The order of the levels of a Coulomb potential with core polarization

In the continuum in three dimensions, H = −½∇² + V(r) in atomic units, with V(r) = −1/r − 3/(r² + 1)². A level's label starts with its number of radial nodes plus ℓ + 1. In what order do the lowest levels come, and how short a proof does each step have?

Bounds are rounded outwards (lower ones down, upper ones up), and each staircase's heights away from the curve that it bounds, sometimes with an extra margin. Gaps between levels come from the printed numbers.

At a fixed energy ε, w = √r times the radial function obeys w″ = Qw in the variable ln r, with Q = (ℓ + ½)² + 2r²(V − ε). By Sturm's theorem its zeros count the sector's levels below ε, and raising Q can only remove zeros. So a staircase above Q can prove that one level is below ε, and a staircase below Q that the next is above. The table lists consecutive levels from a validated integration, with the running number of states, not counting spin. It then gives the gap to the next level, between the middles of their intervals and relative to the lower one's binding energy, a separating ε, and the fewest steps found for the two staircases, with at most 60 each and round radii.

level | E between | states | gap | ε | steps
1s | −1.531 and −1.530 | 1 | 87% | −0.6 | 5 + 4
2s | −0.19820 and −0.19819 | 2 | 2.1% | – | none found
2p | −0.19407 and −0.19406 | 5 | 62% | −0.13 | 6 + 5
3s | −0.07329 and −0.07328 | 6 | 3.3% | – | none found
3p | −0.07089 and −0.07088 | 9 | 19% | −0.061 | 16 + 10
3d | −0.05711 and −0.05710 | 14 | 33% | −0.051 | 10 + 11
4s | −0.038194 and −0.038193 | 15 | 2.6% | – | none found
4p | −0.037214 and −0.037213 | 18 | 14% | −0.034 | 31 + 20
4d | −0.03197 and −0.03196 | 23 | – | – | –

Two of these pairs of staircases are written out below. On a step of height ±k², let a be k times its length in ln r. Then y = w′/w becomes k(y + k tanh a)/(k + y tanh a) for +k², and k(y − k tan a)/(k + y tan a) for −k². A finite first step starts w at y = k, and the last step adds a zero if it's entered with y < −k. A wall is an infinitely high step, which starts w at zero or ends the count. Each row gives the radius where a step ends, its height (proved in interval arithmetic), a, the new y and the zeros so far. The proof itself uses unrounded a and y.

For 3p < −0.061, Q = 2.25 − 2r + 0.122r² − 6r²/(1 + r²)², and a staircase above Q must give at least two zeros:
r | height | a | y | zeros
0.36 | 2.26 | – | 1.503 | 0
0.56 | 0.94 | 0.4284 | 1.165 | 0
0.75 | 0.08 | 0.08263 | 0.8872 | 0
0.96 | −0.56 | 0.1847 | 0.6118 | 0
1.2 | −1.05 | 0.2287 | 0.3278 | 0
1.55 | −1.42 | 0.3050 | −0.04357 | 0
2 | −1.8 | 0.3420 | −0.5272 | 0
2.6 | −2.22 | 0.3909 | −1.336 | 0
5.7 | −2.79 | 1.311 | 3.791 | 1
10.5 | −5.35 | 1.413 | −0.9510 | 1
12 | −4.22 | 0.2743 | −1.758 | 1
13.5 | −2.54 | 0.1877 | −2.607 | 1
15.5 | 0.54 | 0.1015 | −3.951 | 1
18.5 | 6.99 | 0.4678 | −8.043 | 1
27.5 | 39.51 | 2.492 | 7.029 | 2
∞ | wall | – | – | 2

For 3d > −0.061, Q = 6.25 − 2r + 0.122r² − 6r²/(1 + r²)², and a staircase below Q must give no zeros:
r | height | a | y | zeros
2.35 | 1.44 | – | 1.200 | 0
3.4 | 0.42 | 0.2394 | 0.9424 | 0
4.3 | −0.39 | 0.1467 | 0.6952 | 0
5.2 | −1.06 | 0.1957 | 0.4331 | 0
6.2 | −1.61 | 0.2232 | 0.1347 | 0
11 | −2.04 | 0.8189 | −1.265 | 0
13 | −1.04 | 0.1704 | −1.831 | 0
15.5 | 0.83 | 0.1602 | −2.478 | 0
19.5 | 4.53 | 0.4886 | −3.203 | 0
∞ | 13.62 | – | k ≈ 3.691 | 0

For 3d < −0.051, Q = 6.25 − 2r + 0.102r² − 6r²/(1 + r²)², and a staircase above Q must give at least one zero:
r | height | a | y | zeros
2.05 | 6.26 | – | 2.502 | 0
3.7 | 1.65 | 0.7585 | 1.479 | 0
4.9 | −0.13 | 0.1013 | 1.018 | 0
6.1 | −1.33 | 0.2526 | 0.5868 | 0
7.5 | −2.3 | 0.3133 | 0.08476 | 0
12 | −3.1 | 0.8275 | −1.740 | 0
15 | −0.82 | 0.2021 | −3.175 | 0
19 | 5.06 | 0.5317 | −6.645 | 0
29 | 34.03 | 2.467 | 7.287 | 1
∞ | wall | – | – | 1

For 4s > −0.051, Q = 0.25 − 2r + 0.102r² − 6r²/(1 + r²)², and a staircase below Q must give at most three zeros:
r | height | a | y | zeros
0.07 | 0.08 | – | 0.2828 | 0
0.18 | −0.29 | 0.5086 | −0.01346 | 0
0.3 | −0.8 | 0.4569 | −0.4565 | 0
0.51 | −1.73 | 0.6979 | −2.200 | 0
1.75 | −4.06 | 2.484 | −0.3502 | 1
2.6 | −4.94 | 0.8799 | −3.754 | 1
5.8 | −8.09 | 2.282 | −0.1791 | 2
16 | −9.62 | 3.147 | −0.1969 | 3
19.5 | −5.67 | 0.4711 | −1.472 | 3
24 | 0.01 | 0.02076 | −2.116 | 3
∞ | 10.99 | – | k ≈ 3.315 | 3